Band bottom of a hexagonal array of quantum dots with plane group p3

A particle in the infinite continuum has H = −∇²/(4π²) + V. The cell is spanned by two unit vectors 120° apart. With centres in fractional coordinates, V = −5 in discs of radius 0.11 centred at (0, 0.2), (0.2, 0) and (0.8, 0.8); V = −2.5 in a disc of radius 0.08 centred at (1/3, 2/3); and V = 0 elsewhere. Bound its least energy E₀.

Bounds are rounded outwards (lower ones down, upper ones up), and each term in a sum's upper bound is rounded up. Percentage widths come from the printed numbers.

The discs fill f = 3×π×0.11²/(√3/2) ≈ 0.131682 and π×0.08²/(√3/2) ≈ 0.023217 of the cell. So ⟨V⟩ ≈ −0.71645, its variance is σ² ≈ 2.924, and −5 ≤ E₀ ≤ −0.716. Wave vectors are listed in the reciprocal basis, so exp(2πi G·r) is periodic for integers G = (h, j), and |G|² = (4/3)[h² + hj + j²]. The ground state is periodic, and every wave but the constant has kinetic energy t = |G|² ≥ 4/3. Temple's bound fails, since 4/3 − 5 doesn't exceed ⟨V⟩. Capping all those t at 4/3 lowers H to 4/3 + V minus 4/3 times the projector on the constant. So E is a lower bound if 4/3 + V − E is positive, with harmonic mean at least 4/3. At E = −3.894 that mean is 1/(0.131682/(4/3 − 1.106) + 0.023217/(4/3 + 1.394) + 0.845101/(4/3 + 3.894)) ≈ 1.3343.

The Fourier coefficients are V(G) = Σ V f F S, where F = 2J₁(x)/x at x = 2π|G| × radius, and S is the mean of exp(−2πi G·r) over the centres. Let w sum |V(G)|² over a set of equivalent G, so that by Parseval the w total σ². Off the constant, H ≥ t − 5, so by the Schur complement any E below −11/3 with Σ w/(t − 5 − E) ≤ ⟨V⟩ − E is a lower bound. Try E = −3.863, with F and w calculated from unrounded values:

G | count | t | x | F | S | w | w/(t − 1.137) ≤
(1, 0) | 6 | 4/3 | 0.80, 0.58 | 0.922, 0.958 | 0.539, −0.5 − 0.866i | 0.55307101 | 2.8171
(1, 1) | 6 | 4 | 1.38, 1.01 | 0.779, 0.879 | −0.064 − 0.438i, 1 | 0.3053 | 0.1067
(2, 0) | 6 | 16/3 | 1.60, 1.16 | 0.714, 0.841 | −0.206, −0.5 + 0.866i | 0.0988 | 0.0236
(1, 2) | 6 | 28/3 | 2.11, 1.54 | 0.537, 0.733 | −0.436 − 0.709i, −0.5 + 0.866i | 0.4594 | 0.0561
(2, 1) | 6 | 28/3 | 2.11, 1.54 | 0.537, 0.733 | −0.436 − 0.709i, −0.5 − 0.866i | 0.6810 | 0.0831
(3, 0) | 6 | 12 | 2.39, 1.74 | 0.436, 0.666 | −0.206, 1 | 0.00250 | 0.0003
(2, 2) | 6 | 16 | 2.76, 2.01 | 0.305, 0.573 | −0.436 − 0.709i, 1 | 0.139 | 0.0094
(1, 3) | 6 | 52/3 | 2.88, 2.09 | 0.266, 0.544 | −0.064 − 0.438i, −0.5 − 0.866i | 0.0695 | 0.0043
(3, 1) | 6 | 52/3 | 2.88, 2.09 | 0.266, 0.544 | −0.064 − 0.438i, −0.5 + 0.866i | 0.0191 | 0.0012

The remaining 0.596, or 20% of σ², has t ≥ 64/3 and adds at most 0.0296. The total, 3.1314, is under ⟨V⟩ − E ≥ 3.1465, so E₀ ≥ −3.863, which beats −3.894.

Now keep all waves below t = Λ, and write [g] for a function's matrix in them. Schur's bound subtracts ([V²] − [V]²)/(Λ − 5 − E) from [V]. Capping the kinetic energy at Λ replaces [V] by [1/(Λ + V − E)]⁻¹ − Λ + E, since a positive g is at least [1/g]⁻¹. Either way, E is a lower bound if t plus that matrix has no eigenvalue below E.

waves | Λ | Ritz (upper) | Schur | capped | width/(⟨V⟩ − E₀) | time
1 | 4/3 | −0.71 | −4.45 | −3.90 | 326% | 3 ms
7 | 4 | −1.14 | −3.38 | −2.69 | 159% | 4 ms
19 | 28/3 | −1.28 | −2.10 | −1.90 | 63% | 4 ms
73 | 28 | −1.682 | −1.736 | −1.731 | 5.0% | 13 ms
199 | 76 | −1.690 | −1.704 | −1.703 | 1.3% | 0.1 s
595 | 676/3 | −1.6941 | −1.6965 | −1.6965 | 0.25% | 1.9 s

So −1.6965 ≤ E₀ ≤ −1.6941. The table's percentages take ⟨V⟩ − E₀ as 0.97765. From 73 waves on, the width falls about as Λ^−1.4. The Ritz state has kinetic energy 1.0, and 54% and 0.22% of its weight in the two sets of discs, which fill 13% and 2.3%.

Second-order perturbation theory has Σw/t ≈ 0.4148 + 0.0763 + 0.0185 + 0.0492 + 0.0730 + 0.0002 + 0.0087 + 0.0040 + 0.0011, plus at most 0.0280. Its energy, in [−1.391, −1.362], is provably too high.

At other strengths:

V scaled by | ⟨V⟩ | capped, one wave | E₀ from 199 waves
−1 | 0.716 | 0.163 | [0.3613, 0.3630]
0.25 | −0.179 | −0.438 | [−0.2278, −0.2273]
1 | −0.716 | −3.894 | [−1.703, −1.690]
4 | −2.866 | −18.854 | [−13.49, −13.34]